The vertical singlet–triplet gap of CCl⁺, by partitioning

CCl⁺ has a bond of 1.54 Å, with z pointing from C to Cl. Ĥ is the Coulomb Hamiltonian of 10 electrons (12 more are frozen) in 8 orbitals: 5σ² 6σ² 2π⁴ 7σ² of Hartree–Fock (RHF) in cc-pVTZ, and the 3 virtual combinations closest to the STO-3G space. Its rounded integrals define a finite-basis problem, not the continuum one. Energies are in mEh, with totals counted from E(RHF) = −496.936 Eh. The Fock levels are 5σ −1586 (70% on Cl), 6σ −1122 (65% on Cl), 2π −873 (84% on Cl), 7σ −836 (82% on C), 3π −211 (84% on C) and 8σ 149 (54% on C). Percentages are uncertified weights of orbitals on atoms and, below, of vectors in excitations i → a of the RHF determinant (only the largest are listed). The active orbitals are then relaxed to minimize the mean energy of the two states below (CASSCF), and keep their names.

Bound G = E(triplet) − E(singlet) between the lowest states of each spin in these orbitals (labels in C₂v), from growing sets of perturbatively selected configurations. Bounds are rounded outwards. Widths are taken from the printed bounds; other table entries, intermediate steps and diagnostics use unrounded values.

As an exception, the bounds on G come from the printed bounds on the two energies. The Ritz bound U is rounded up.

Each set starts from the heaviest configuration in its spin's lowest state, as found by an untimed diagonalization. The kept configurations give a Ritz bound U, with residual r. Replacing Ĥ's block among the others by anything smaller gives a lower bound, as a small Schur complement. Two choices are a flat floor q, and a scaled diagonal U + κ(D − U), with D each configuration's mean energy. The best q and κ are found from that whole block, and proved by Cholesky factorizations. For small r, the scaled bound is usually about U − e₂/κ, where e₂ = Σr²/(D − U) is the second-order correction.

The singlet (328 ¹A₁ states) starts from RHF's occupations. Its largest second-order terms are 36.8 (2π² → 3π²), 27.4 (2π 7σ → 3π 8σ) and 16.3 (6σ 2π → 3π 8σ). With a residual norm of 366.40 and q = 180, the flat bound is 92.03 − √(87.97² + 366.40²) ≈ −284.8.
kept | ms | U | ‖r‖ | q | flat bound | e₂ | κ | scaled bound | state that limits κ
1 | 23 | 4.1 | 366 | 180 | −284.8 | 128 | 0.33 | −223.1 | 78% 2π → 3π
4 | 20 | −19.6 | 317 | 182 | −268.1 | 84.4 | 0.36 | −189.7 | 78% 2π → 3π
12 | 20 | −48.6 | 256 | 209 | −276.1 | 46.8 | 0.43 | −154.3 | 74% 2π → 3π
33 | 21 | −80.8 | 165 | 565 | −148.8 | 15.1 | 0.57 | −113.5 | 19% 2π³ → 3π³
73 | 27 | −91.0 | 101 | 677 | −106.9 | 4.30 | 0.61 | −98.8 | 23% 2π² → 3π²
149 | 42 | −94.1 | 56.9 | 1086 | −97.5 | 1.11 | 0.69 | −96.0 | 28% 6σ² 2π² → 3π⁴
With 73 kept, the scaled bound is 3.4 under the uncertified −95.359, and the flat one 12.

The triplet (384 ³B₁ states) starts from 7σ → 3π. Its largest second-order terms are 19.9 (2π² 7σ → 3π³), 12.8 (6σ 2π 7σ → 3π² 8σ) and 10.5 (6σ 2π → 3π²). With a residual norm of 318.04 and q = 241, the flat bound is 170.04 − √(70.96² + 318.04²) ≈ −155.9.
kept | ms | U | ‖r‖ | q | flat bound | e₂ | κ | scaled bound | state that limits κ
1 | 28 | 99.1 | 318 | 241 | −155.9 | 97.1 | 0.29 | −95.9 | 63% 2π 7σ → 3π²
6 | 28 | 73.5 | 271 | 272 | −132.4 | 60.4 | 0.38 | −48.7 | 69% 2π 7σ → 3π²
18 | 28 | 57.8 | 248 | 356 | −89.2 | 45.4 | 0.49 | −27.9 | 46% 2π 7σ → 3π²
37 | 29 | 39.0 | 201 | 364 | −120.3 | 24.5 | 0.53 | −10.1 | 53% 2π 7σ → 3π²
86 | 35 | 18.6 | 95.7 | 464 | −17.5 | 4.15 | 0.62 | 11.3 | 32% 6σ 2π² → 3π³
181 | 59 | 15.02 | 41.0 | 472 | −74.30 | 0.592 | 0.65 | 14.05 | 23% 2π → 8σ
With 86 kept, the scaled bound is 3.1 under the uncertified 14.375, and the flat one 32. Ignoring the signs outside the kept 86, as Gershgorin's discs do, would cut κ from 0.62 to −0.12.

Factorizations show that no other symmetry of either spin in this space falls below its bound. Row by row, with the better lower bound, G lies in [−100.0, 322.2], [−29.1, 263.2], [20.7, 212.1], [70.7, 152.5], [102.3, 117.4] and [108.15, 111.02]. The last is [2.942, 3.022] eV, with a width of 2.6% of the uncertified |G| = 109.7 mEh. In this space the singlet is lower, as row 3 is the first to show.

Varying C–Cl, with new orbitals and about 45% kept:
C–Cl | singlet | energy | triplet | energy | G
1.30 Å | ¹A₁, 94% RHF's occupations | [−8.49, −7.76] | ³B₁, 93% 7σ → 3π | [109.16, 109.71] | [116.92, 118.20]
1.54 Å | ¹A₁, 91% RHF's occupations | [−96.0, −94.1] | ³B₁, 88% 7σ → 3π | [14.05, 15.02] | [108.15, 111.02]
1.80 Å | ¹A₁, 85% RHF's occupations | [−66.9, −63.6] | ³B₁, 81% 7σ → 3π | [36.6, 38.4] | [100.2, 105.3]
2.10 Å | ¹A₁, 66% RHF's occupations | [−4.4, −1.5] | ³A₁, 72% 2π → 3π | [61.0, 73.5] | [62.5, 77.9]
2.50 Å | ¹A₁, 34% RHF's occupations | [49.0, 64.5] | ³A₁, 49% 2π → 3π | [64.5, 91.6] | [0.0, 42.6]

So G falls at each step from 1.30 Å to 2.50 Å.